Free energy of the repulsive lattice gas on the square lattice

The infinite square lattice has a site at each integer (x,y). Bonds join sites that differ by (1,0) or (0,1). Each site holds n = 0 or 1 particles. The Boltzmann weight has a factor (1/6)^(nᵢnⱼ) for each bond. Bound κ = lim Z^(1/N), where Z sums these weights on a rectangle of N sites with free boundaries. The free energy per site is −kT ln κ.

Bounds are rounded outwards (lower ones down, upper ones up), and the gaps between them come from the printed numbers.

Let λₙ and μₙ be the growth factors of Z per row on an open strip and on a cylinder, with rows of n sites. Building Z column by column instead uses a matrix S that is symmetric, because the weights are mirror symmetric. Rayleigh's principle for S, with half of a strip as trial vector, gives κ^(n−m) ≥ λₙ/λₘ for odd m < n, and tr Sⁿ gives κⁿ ≤ μₙ for even n (Calkin–Wilf).

Each growth factor is the top eigenvalue of a transfer matrix T. Rows equivalent under spatial symmetry form one class. Entry (i, j) sums the weights of all rows of class j that can follow one of class i.

Strip of 1, on 0, 1: 6T = [6 6; 6 1], so λ₁ = 5/3 ≈ 1.6667.
Strip of 2, on 00, 01, 11: 216T = [216 432 36; 216 252 6; 216 72 1] maps (45, 33, 22) to (24768, 18168, 12118), so 24768/45 ≤ 216λ₂ ≤ 12118/22. Numerically, λ₂ ≈ 2.5485.
Cylinder of 2, joined both ways round, on 00, 01, 11: 1296T = [1296 2592 36; 1296 1512 6; 1296 432 1] maps (4, 3, 2) to (13032, 9732, 6482), so 6482/2 ≤ 1296μ₂ ≤ 13032/4. Numerically, μ₂ ≈ 2.5082.
Strip of 3, on 000, 001, 010, 011, 101, 111: 7776T = [7776 15552 7776 2592 7776 216; 7776 9072 7776 1512 1296 36; 7776 15552 1296 432 7776 36; 7776 9072 1296 252 1296 6; 7776 2592 7776 432 216 6; 7776 2592 1296 72 216 1] maps (57, 41, 45, 30, 30, 20) to (1746144, 1250064, 1386144, 920064, 918984, 616484), so 1250064/41 ≤ 7776λ₃ ≤ 616484/20. Numerically, λ₃ ≈ 3.9379.
Cylinder of 3, on 000, 001, 011, 111: 46656T = [46656 139968 23328 216; 46656 101088 10368 36; 46656 62208 2808 6; 46656 23328 648 1] maps (49, 38, 28, 19) to (8262216, 6418476, 4728786, 3190771), so 3190771/19 ≤ 46656μ₃ ≤ 6418476/38. Numerically, μ₃ ≈ 3.6181.

Each eigenvalue lies between a Rayleigh quotient and the largest ratio (Tv)ᵢ/vᵢ of a positive vector (Collatz–Wielandt), and what follows uses those enclosures unrounded, or the exact values. The table skips some odd n, takes the best m, and gives the least gap so far in ln κ over the estimated entropy, Δ ≈ 0.487 per site.
n | m | κ ≥ | κ ≤ | gap/Δ | time
2 | 1 | 1.5291 | 1.5838 | 7.2% | <0.01 s
3 | 1 | 1.5371 | – | 6.1% | <0.01 s
4 | 3 | 1.5431 | 1.5452 | 0.28% | <0.01 s
5 | 3 | 1.5432 | – | 0.27% | <0.01 s
6 | 5 | 1.54333 | 1.54347 | 0.019% | <0.01 s
8 | 7 | 1.543336 | 1.543348 | 0.0016% | <0.01 s
10 | 9 | 1.5433364 | 1.5433375 | 0.00015% | 0.01 s
12 | 11 | 1.54333640 | 1.54333652 | 1.6×10⁻⁵% | 0.04 s
14 | 13 | 1.543336406 | 1.543336419 | 1.7×10⁻⁶% | 0.2 s

Parity matters here: λ₃/λ₂ = 1.5452 exceeds κ and μ₃^(1/3) = 1.5352 is below κ. The trial vector may also weight the states 0, 1 along each side of the strip: (4, 3) lifts √(λ₃/λ₁) from 1.53711 to 1.54321, and (4, 3) lifts √(λ₅/λ₃) from 1.54323508 to 1.54333551.

Altogether 0.4339465703 ≤ ln κ ≤ 0.4339465788. With all weights raised to the powers 1 ∓ 0.0002, μ₁₄ gives κ ≤ 1.543352757 and κ ≤ 1.543320088. As ln κ is convex in that power, chords to κ ≥ 1.543336406 bound its slope, the mean log weight per site: −0.05298 ≤ ⟨ln w⟩ ≤ −0.05286. So the entropy has 0.48680 ≤ ln κ − ⟨ln w⟩ ≤ 0.48693.